Density-matrix conditions for a Möbius ladder with 5 rungs in the attractive Hubbard model

The 10 sites have one orbital each, and the 15 bonds are 1–2–…–10, 1–6, 1–10, 2–7, 3–8, 4–9 and 5–10. The Hamiltonian is H = −t Σ hᵢⱼ + U Σ nᵢ↑nᵢ↓, where hᵢⱼ = Σσ (c†ᵢσ cⱼσ + h.c.) hops along a bond. Here t = 1 and U = −2, so energies are in units of t.

We bound E₀, the lowest energy of this finite lattice model with 10 electrons and any spin, by minimizing ⟨H⟩ under conditions that every two-electron density matrix obeys. The dual solutions are verified in interval arithmetic.

Bounds are rounded outwards (lower ones down, upper ones up, after a tiny safety margin that can shift even round values). Gaps, gains and their percentages come from the printed numbers.

The one-electron levels are ±3, ±1.618 (twice) and ±0.618 (twice), so 10 free electrons close a shell below a gap of 1.236. The best determinant found gives E₀ ≤ −19.944 and a Lanczos vector of spin 0 over 63,504 determinants gives E₀ ≤ −20.581, a correlation energy of 0.637.

Averaged over spin rotations and the 20 permutations of the sites that preserve H, the one- and two-electron density matrices have 177 distinct entries, which fix ⟨H⟩ and are tied by ⟨Σnᵢ⟩ = 10 and ⟨c†c(Σnᵢ − 10)⟩ = 0. Condition D asks for ⟨A†A⟩ ≥ 0 for every combination A of products cc, which gives blocks of 55 singlet and 45 triplet pairs. Alone, it lets all 45 electron pairs take the ground state of two electrons with the one-body terms divided by 9. That energy is at least −2.0744 for a singlet and −0.5132 for a triplet, so E₀ ≥ 45×(−2.0744) = −93.3480.

Q does the same for c†c†, and G for c†c less a constant, with 100 charge and 100 spin operators. T1 and T2 ask for ⟨A†A + AA†⟩ ≥ 0 with A made of ccc or of c†cc, in which three-electron terms cancel; T2 has 1000 spin-½ and 450 spin-3/2 operators. Symmetry splits the blocks further.

conditions | largest block | seconds | E₀ ≥ | gap/correlation energy
DQ | 18 | 0.1 | −90.001 | 10898%
DG | 26 | 0.3 | −20.784 | 32%
DQG | 26 | 0.3 | −20.740 | 25%
DQG + T1 | 83 | 1.7 | −20.672 | 14%
DQG + T2 terms within a bond | 27 | 0.5 | −20.740 | 25%
DQG + T2 terms on any two sites | 72 | 1 | −20.725 | 23%
DQG + T1 + T2 | 252 | 31 | −20.614 | 5.2%

The optima found violate the missing conditions by these lowest eigenvalues, for A with a unit vector of coefficients over distinct products of spin orbitals.

optimum | Q (singlet, triplet) | G (charge, spin) | T1 (spin ½, 3/2) | T2 (spin ½, 3/2)
D | −0.78, −0.63 | −6.4, −7.8 | −1.4, −1.3 | −7.8, −7.8
DQ | imposed | −0.18, −4.0 | −0.50, −0.50 | −4.0, −4.0
DG | −0.034, −0.011 | imposed | −0.034, −0.016 | −0.043, −0.026
DQG | imposed | imposed | −0.011, −0.0076 | −0.019, −0.0099
DQG + T1 | imposed | imposed | imposed | −0.0081, −0.0043

A most violated T2 operator at the DQG optimum has 0.03%, 29.09% and 70.88% of its weight on one, two and three sites. Of the 0.126 that T1 and T2 gain together, T1 alone brings 54% and T2 within bonds 0%. Taking one block out of DQG lowers its unrounded bound by 69.261 for G's spin block, 0.120 for G's charge block, 0.022 for D's singlets, 0.022 for Q's singlets, 0.003 for D's triplets and 0.003 for Q's triplets. Some of the uncertified optimal moments compare with the symmetry-averaged trial state's as follows.

moment | DQ | DQG | all five | trial state
⟨n₁↑n₁↓⟩ | 4.500 | 0.331 | 0.319 | 0.314
⟨h₁₂⟩ | 0.000 | 1.193 | 1.208 | 1.219
⟨h₁₆⟩ | 0.000 | 0.441 | 0.434 | 0.423
⟨S₁·S₂⟩ | 0.000 | −0.094 | −0.101 | −0.104
⟨S₁·S₆⟩ | 0.000 | −0.015 | −0.017 | −0.016
natural occupation 4 | 1.000 | 1.882 | 1.900 | 1.916
natural occupation 5 | 1.000 | 1.882 | 1.900 | 1.916
natural occupation 6 | 1.000 | 0.118 | 0.100 | 0.084
natural occupation 7 | 1.000 | 0.118 | 0.100 | 0.084

As the electron number N varies, the first three rungs give these lower bounds.

N | best determinant | trial spin | E₀ ≤ | DQ | DG | DQG | last gap/correlation energy
6 | −14.272 | 0 | −14.755 | −33.049 | −14.838 | −14.837 | 17%
7 | −15.499 | 1/2 | −15.950 | −44.766 | −16.452 | −16.390 | 98%
8 | −17.047 | 0 | −17.723 | −58.368 | −17.979 | −17.945 | 33%
9 | −18.346 | 1/2 | −18.879 | −73.611 | −19.425 | −19.354 | 89%
10 | −19.944 | 0 | −20.581 | −90.001 | −20.784 | −20.740 | 25%
11 | −20.346 | 1/2 | −20.879 | −75.611 | −21.530 | −21.354 | 89%
12 | −21.047 | 0 | −21.723 | −62.368 | −22.094 | −21.945 | 33%